A lower bound on the ³P energy of Sb⁴³⁺ from three moments of the distance between electrons

In Sb⁴³⁺, N = 8 electrons move around a fixed nucleus of charge Z = 51. In atomic units their nonrelativistic Hamiltonian is H = Σ h_i + Σ 1/r_ij, with h = −½∇² − Z/r and the second sum over the 28 pairs. We bound E, the lowest energy with total spin S = 1, orbital angular momentum L = 1 and even parity, in the continuum and not just in a basis set. H conserves those and the z components of S and L, so we fix them all. States and levels of H always mean those of this sector. Working is shown rounded, but the final bounds have been verified in interval arithmetic from the exact integrals. Bounds on E are rounded outwards, and the windows between them come from the printed numbers. Some other working uses unrounded values, so its last digits may not match, and a number printed as zero may only be small.

Shells and pairs
The levels of h are −Z²/2n², which is −1300.5 for the K shell (1s) and −325.125 for the L shell (2s and 2p). Call everything orthogonal to them external, or X. There h ≥ −Z²/18 = −144.5. The lowest occupation of the shells is K²L⁶, with a one-electron energy of −(7/4)Z² = −4551.75. Its only ³P term comes from the configuration 1s² 2s² 2p⁴.

The mean of any function of r₁₂ in a pair state is a combination of the direct and exchange radial integrals F^k and G^k of its k-th Legendre component. For Z = 1 these are:
integral | r₁₂ | 1/r₁₂ | 1/r₁₂²
F⁰(1s,1s) | 35/16 | 5/8 | 2/3
F⁰(1s,2s) | 1007/162 | 17/81 | 0.09007
G⁰(1s,2s) | −896/19683 | 16/729 | 512/10935
F⁰(1s,2p) | 2549/486 | 59/243 | 0.08833
G¹(1s,2p) | −896/2187 | 112/2187 | 256/3645
F⁰(2s,2s) | 2167/256 | 77/512 | 4/105
F⁰(2s,2p) | 2001/256 | 83/512 | 17/420
G¹(2s,2p) | −837/256 | 45/512 | 3/56
F⁰(2p,2p) | 1815/256 | 93/512 | 11/210
F²(2p,2p) | −165/256 | 45/512 | 2/21

They scale as 1/Z, Z and Z². Here are the pair states at Z = 51, with the mean number of pairs that the ³P term has in each.
pair | number | integrals | ⟨r₁₂⟩ | ⟨1/r₁₂⟩ | ⟨1/r₁₂²⟩
1s² ¹S | 1 | F⁰ | 0.04289 | 31.88 | 1734
1s2s ¹S | 1 | F⁰ + G⁰ | 0.1210 | 11.82 | 356.0
1s2s ³S | 3 | F⁰ − G⁰ | 0.1228 | 9.584 | 112.5
1s2p ¹P° | 2 | F⁰ + (1/3)G¹ | 0.1002 | 13.25 | 290.6
1s2p ³P° | 6 | F⁰ − (1/3)G¹ | 0.1055 | 11.51 | 168.9
2s² ¹S | 1 | F⁰ | 0.1660 | 7.670 | 99.09
2s2p ¹P° | 2 | F⁰ + (1/3)G¹ | 0.1319 | 9.762 | 151.7
2s2p ³P° | 6 | F⁰ − (1/3)G¹ | 0.1746 | 6.773 | 58.83
2p² ¹S | 1/3 | F⁰ + (2/5)F² | 0.1340 | 11.06 | 235.3
2p² ³P | 4 | F⁰ − (1/5)F² | 0.1415 | 8.367 | 86.70
2p² ¹D | 5/3 | F⁰ + (1/25)F² | 0.1385 | 9.443 | 146.2
The pairs 2s² ¹S and 2p² ¹S have the same symmetry. The element between them, −G¹(2s,2p)/√3, is 0.03701 for r₁₂ and −2.588 for 1/r₁₂.

The upper bound
Summed over the pairs, the repulsion is 31.88 + 11.82 + 3·9.584 + 2·13.25 + 6·11.51 + 7.670 + 2·9.762 + 6·6.773 + (1/3)·11.06 + 4·8.367 + (5/3)·9.443 = 288.8, so the hydrogenic state has the energy −4263.0. With Z − q in place of Z in its orbitals, it has −(7/4)(Z² − q²) + 5.662(Z − q). That is least at q = 1.62, and gives E ≤ −4267.5. Hydrogenic orbitals with the separate charges 50.6 for 1s, 49.1 for 2s and 47.8 for 2p, made orthogonal in order of n, give E ≤ −4270.1.

A first lower bound
Bazley's inequality says that 1/r₁₂ ≥ Π(Π r₁₂ Π)⁻¹Π for any projector Π on pair states. For each pair we may choose Π according to where the other electrons are, since that commutes with everything that acts on the pair. Take Π to project on the KK, KL or LL pair states, whichever makes the number of K electrons 2. The resulting Hamiltonian conserves the occupation of the shells. With two K electrons, each pair within the K and L shells keeps a repulsion of 1/⟨r₁₂⟩. The exception is 2s² ¹S with 2p² ¹S, whose 2 × 2 matrix has to be inverted. That gives them 6.421 and 7.955, with −1.774 between them. All other pairs keep nothing.

In K²L⁶ the repulsion kept is 23.31 + 8.265 + 3·8.145 + 2·9.984 + 6·9.477 + 6.421 + 2·7.582 + 6·5.726 + (1/3)·7.955 + 4·7.065 + (5/3)·7.220 = 231.7, which gives an energy of −4320.0. In K²L⁵X, the K and L electrons must have spin 1/2 or 3/2. Of such terms, 1s² 2s² 2p³ ⁴S° keeps the least repulsion, 23.31 + 8.265 + 3·8.145 + (3/2)·9.984 + (9/2)·9.477 + 6.421 + (3/2)·7.582 + (9/2)·5.726 + 3·7.065 = 178.4. In the same way, each other occupation that occurs in the sector has a floor under its energy.
occupation | one-electron energy ≥ | lowest term | repulsion kept | floor
K²L⁵X | −4371.1 | 1s² 2s² 2p³ ⁴S° | 178.4 | −4192.7
K²L⁴X² | −4190.5 | 1s² 2s² 2p² with 1s² 2p⁴ ³P | 132.6 | −4057.9
KL⁶X | −3395.8 | – | 0 | −3395.8
KL⁵X² | −3215.1 | – | 0 | −3215.1
L⁷X | −2420.4 | – | 0 | −2420.4
L⁶X² | −2239.8 | – | 0 | −2239.8
Of the remaining occupations that symmetry doesn't rule out, K²L³X³ has the lowest floor, −3916.1.
Every floor is higher, so E ≥ −4320.1.

Spending the spare energy
The other occupations have energy to spare, and we can trade it for more repulsion in the lowest one. Write V = 1/r₁₂, W = Π(Π r₁₂ Π)⁻¹Π and Q = 1 − Π. Bazley's inequality loses Δ = ΠVΠ − W. For any operator Y, expanding (1 − r₁₂Y)†V(1 − r₁₂Y) ≥ 0 gives V ≥ Y + Y† − Y†r₁₂Y. With Y = (1 − τ)W + τVΠ, that is V ≥ ΠVΠ − (1 − τ)²Δ + τ(QVΠ + ΠVQ). The last term takes the pair out of Π, and we remove it by completing a square with any κ > 0:
V ≥ ΠVΠ − (1 − τ)²Δ − τ²σ²/κ − κQ, where σ² = ΠV²Π − (ΠVΠ)².
The best τ is Δκ/(Δκ + σ²), which recovers τΔ. In return, a pair that is outside Π now attracts with strength κ. We use this only where the other electrons' shells are those of K²L⁶ less a pair in Π, with its own κ and τ for KK, KL and LL pairs, and keep Bazley's inequality elsewhere.

For example, 1s2p ³P° has Δ = 11.51 − 1/0.1055 = 2.04 and σ² = 168.9 − 11.51² = 36.3. For small κ a class of pairs recovers about κΔ²/σ². Summed over the pairs:
pairs | Δ | σ² | Δ²/σ²
KK | 8.56 | 718 | 0.10
KL | 26.6 | 726 | 0.98
LL | 21.8 | 421 | 1.1

Each other occupation pays for every pair whose removal leaves the same shells as removing a pair from K²L⁶. Its spare energy, the height of its floor above −4320.0, has to cover both that payment and the gain in the bound.
occupation | spare energy | payment
K²L⁵X | 127.3 | 2κ_KL + 5κ_LL
K²L⁴X² | 262.1 | κ_LL
KL⁶X | 924.3 | κ_KK + 6κ_KL
KL⁵X² | 1105 | κ_KL
L⁷X | 1900 | 7κ_KK
L⁶X² | 2080 | κ_KK

The occupation with the least to spare for each payment is K²L⁵X. A unit of its spare energy buys at first 0.98/2 = 0.49 from KL pairs or 1.1/5 = 0.23 from LL pairs. It pays nothing for KK pairs, so only the other occupations limit κ_KK. We optimize the prices in several forms, to two digits, and note which occupation has the least left over.
form | κ_KK | κ_KL | κ_LL | least left over | gain
all equal | 15 | 15 | 15 | K²L⁵X | 20.3
only KK pairs | 270 | 0 | 0 | L⁷X | 6.5
only KK and KL pairs | 260 | 51 | 0 | K²L⁵X | 23.8
only KK and LL pairs | 260 | 0 | 21 | K²L⁵X | 17.9
all free | 260 | 30 | 8.1 | K²L⁵X | 26.8

The proof
KK pairs: σ²/κ is 718/260 = 2.76, so take τ = 0.76 ≈ 8.56/(8.56 + 2.76). The loss is 0.24²·8.56 + 0.76²·2.76 = 2.09.
KL pairs: σ²/κ is 726/30 = 24.2, so take τ = 0.52 ≈ 26.6/(26.6 + 24.2). The loss is 0.48²·26.6 + 0.52²·24.2 = 12.7.
LL pairs: σ²/κ is 421/8.1 = 52.0, so take τ = 0.30 ≈ 21.8/(21.8 + 52.0). The loss is 0.70²·21.8 + 0.30²·52.0 = 15.4.
So K²L⁶ keeps a repulsion of 288.8 − 30.2 = 258.6, for an energy of −4293.1. After paying, the lowest other floors are −4192.7 − 2·30 − 5·8.1 = −4293.2 for K²L⁵X, −2420.4 − 7·260 = −4240.4 for L⁷X and −4057.9 − 8.1 = −4066.0 for K²L⁴X².

Result
−4293.3 ≤ E ≤ −4270.1. The window of 23.2 is 8.0% of the hydrogenic state's repulsion, where Bazley's inequality alone left 50.0.